Order of two Bloch levels at Γ in a hexagonal lattice with space group P6̄

A particle in the infinite continuum has H = −∇² + V, with

V = 0.1 C₁ + 0.05 C₂ + 0.05 C₃
C₁ = cos z
C₂ = sin x − sin y − sin(x − y)
C₃ = [sin(2x − y) − sin(x − 2y) − sin(x + y)] cos z

The coordinates are the phases bᵢ·r of the cell's reciprocal basis, so ∇² = ∂x² + ∂x∂y + ∂y² + 0.5∂z², with energies in units of ħ²b₁²/2m. Reciprocal vectors G = (h, j, l) have integer entries, and |G|² = h² + hj + j² + 0.5l².

At Bloch vector k = (0, 0, 0), sector A is even under (x, y, z) → (−x + y, −x, −z). Sector B is odd under (−x + y, −x, −z). Bound their lowest levels, E_A and E_B, and Δ = E_B − E_A.

Bounds and percentage ranges are rounded outwards (lower limits down, upper ones up). Percentages, and bounds on Δ for this V, come from the printed numbers.

Term by term V ≥ −(0.1×1 + 0.05×3 + 0.05×3) = −0.4, and subdividing the cell proves V ≥ v = −0.246.

Sector A has symmetrized waves of kinetic energy 0, 0.5, 1, …, of which eight are needed.

function | kinetic energy t | mean square
f₁ = 1 | 0 | 1
f₂ = cos z | 0.5 | 1/2
f₃ = sin x − sin y − sin(x − y) | 1 | 3/2
f₄ = [sin x − sin y − sin(x − y)] cos z | 1.5 | 3/4
f₅ = cos 2z | 2 | 1/2
f₆ = sin(2x − y) − sin(x − 2y) − sin(x + y) | 3 | 3/2
f₇ = [sin(2x − y) − sin(x − 2y) − sin(x + y)] cos z | 3.5 | 3/4
f₈ = [sin(2x − y) − sin(x − 2y) − sin(x + y)] cos 2z | 5 | 3/4

C₁f₁ = f₂
C₂f₁ = f₃
C₃f₁ = f₇
Vf₁ = 0.1 f₂ + 0.05 f₃ + 0.05 f₇
C₁f₂ = (1/2) f₁ + (1/2) f₅
C₂f₂ = f₄
C₃f₂ = (1/2) f₆ + (1/2) f₈
Vf₂ = 0.05 f₁ + 0.05 f₄ + 0.05 f₅ + 0.025 f₆ + 0.025 f₈

So f₁ has energy θ = 0, and squared couplings (after normalization) w₂ = 0.1²/2 = 0.005, w₃ = 0.05²×(3/2) = 0.00375 and w₇ = 0.05²×(3/4) = 0.001875. Orthogonal to f₁ and f₂, H ≥ t + v ≥ 1 − 0.246 = 0.754. So E = −0.0153 is a lower bound if the Schur complement of H − E on f₁ and f₂ is nonnegative. Each other function lowers that by at most the product of its couplings over t + v − E, which leaves [[a, b], [b, c]], with
a = 0.0153 − 0.00375/0.7693 − 0.001875/3.2693 ≥ 0.00985
c = 0.25765 − 0.001875/1.2693 − 0.00125/1.7693 − 0.0009375/2.7693 − (3/6400)/4.7693 ≥ 0.25502
b = 0.05
As a > 0 and ac ≥ b², E_A ≥ −0.0153. From above, f₁ + u f₂ has energy (0.1 u + 0.25 u²)/(1 + 0.5 u²), and u = −0.2 gives E_A ≤ −0.0098.

Sector B starts at t = 0.5, 1.5, 1.5, …, of which ten are needed.

function | t | mean square
g₁ = sin z | 0.5 | 1/2
g₂ = [sin x − sin y − sin(x − y)] sin z | 1.5 | 3/4
g₃ = [cos x + cos y + cos(x − y)] sin z | 1.5 | 3/4
g₄ = sin 2z | 2 | 1/2
g₅ = [sin x − sin y − sin(x − y)] sin 2z | 3 | 3/4
g₆ = [cos(2x − y) + cos(x − 2y) + cos(x + y)] sin z | 3.5 | 3/4
g₇ = [cos 2x + cos 2y + cos(2x − 2y)] sin z | 4.5 | 3/4
g₈ = [sin(2x − y) − sin(x − 2y) − sin(x + y)] sin 2z | 5 | 3/4
g₉ = [cos(3x − y) + cos(2x − 3y) + cos(x + 2y)] sin 2z | 9 | 3/4
g₁₀ = [cos(3x − 2y) + cos(2x + y) + cos(x − 3y)] sin 2z | 9 | 3/4

C₁g₁ = (1/2) g₄
C₂g₁ = g₂
C₃g₁ = (1/2) g₈
Vg₁ = 0.05 g₂ + 0.05 g₄ + 0.025 g₈
C₁g₂ = (1/2) g₅
C₂g₂ = (3/2) g₁ − g₃ + g₆ − (1/2) g₇
C₃g₂ = −(1/4) g₉ + (1/4) g₁₀
Vg₂ = 0.075 g₁ − 0.05 g₃ + 0.05 g₅ + 0.05 g₆ − 0.025 g₇ − 0.0125 g₉ + 0.0125 g₁₀

Here θ = 0.5, and w₂ = 0.05²×(3/2) = 0.00375, w₄ = 0.05² = 0.0025 and w₈ = 0.025²×(3/2) = 0.0009375. Keeping g₁ and g₂, with E = 0.494 below 1.5 − 0.246:
a = 0.006 − 0.0025/1.26 − 0.0009375/4.26 ≥ 0.00379
c = 1.509 − 0.00375/0.76 − 0.00375/2.26 − 0.00375/2.76 − 0.0009375/3.76 − (3/6400)/8.26 ≥ 1.50074
b = 0.075
As a > 0 and ac ≥ b², E_B ≥ 0.494. From above, g₁ + u g₂ has energy (0.5 + 0.15 u + 2.25 u²)/(1 + 1.5 u²), and u = −0.05 gives E_B ≤ 0.4963.

So far 0.5038 ≤ Δ ≤ 0.5116, which already puts A lower. Now let P project on a sector's n functions of least kinetic energy, listed above or not. Ritz's upper bound ignores the rest. Schur's lower bound keeps the couplings to them, but lowers V to −0.246 among them. Aronszajn's lowers W = V + 0.246 ≥ 0 to WP(PWP)⁻¹PW, and also bounds the second level, which Temple's inequality needs.

sector | n | Ritz (upper) | Schur | Aronszajn | Temple | (upper − best lower)/splitting | time
A | 1 | 0.000 | −0.024 | −0.022 | −0.037 | 4.3% | 4 ms
A | 4 | −0.01344 | −0.01419 | −0.01418 | −0.01753 | 0.15% | 4 ms
A | 11 | −0.01359 | −0.01417 | −0.01416 | −0.01722 | 0.11% | 5 ms
A | 28 | −0.01412351 | −0.01412409 | −0.01412408 | −0.01413171 | 0.00011% | 6 ms
B | 1 | 0.5000 | 0.4928 | 0.4930 | 0.4904 | 1.4% | 3 ms
B | 3 | 0.4963 | 0.4940 | 0.4940 | 0.4926 | 0.45% | 4 ms
B | 8 | 0.49459 | 0.49436 | 0.49436 | 0.49360 | 0.045% | 4 ms
B | 23 | 0.49437771 | 0.49437748 | 0.49437748 | 0.49437580 | 4.5×10⁻⁵% | 8 ms

Hence 0.50850099 ≤ Δ ≤ 0.50850179, and A is lower. Among all the levels at this k (uncertified), E_A is band 1 and E_B is band 2.

First-order perturbation theory gives Δ = 0.5. Second order gives 0 − 0.005/0.5 − 0.00375/1 − 0.001875/3.5 ≈ −0.014286 for A, which is provably too low, by about 0.032% of |Δ|. For B it gives 0.5 − 0.00375/1 − 0.0025/1.5 − 0.0009375/4.5 ≈ 0.494375, which is provably too low, by 0.00048% to 0.00054% of |Δ|.

With λV in place of V, the two unrounded second-order sums predict Δ ≈ 0.5 + 0.008661 λ².

λ | predicted | certified Δ
−1 | 0.509 | [0.508, 0.509]
0.25 | 0.501 | [0.500, 0.501]
0.5 | 0.502 | [0.502, 0.503]
1 | 0.509 | [0.508, 0.509]
2 | 0.535 | [0.532, 0.533]
4 | 0.639 | [0.610, 0.611]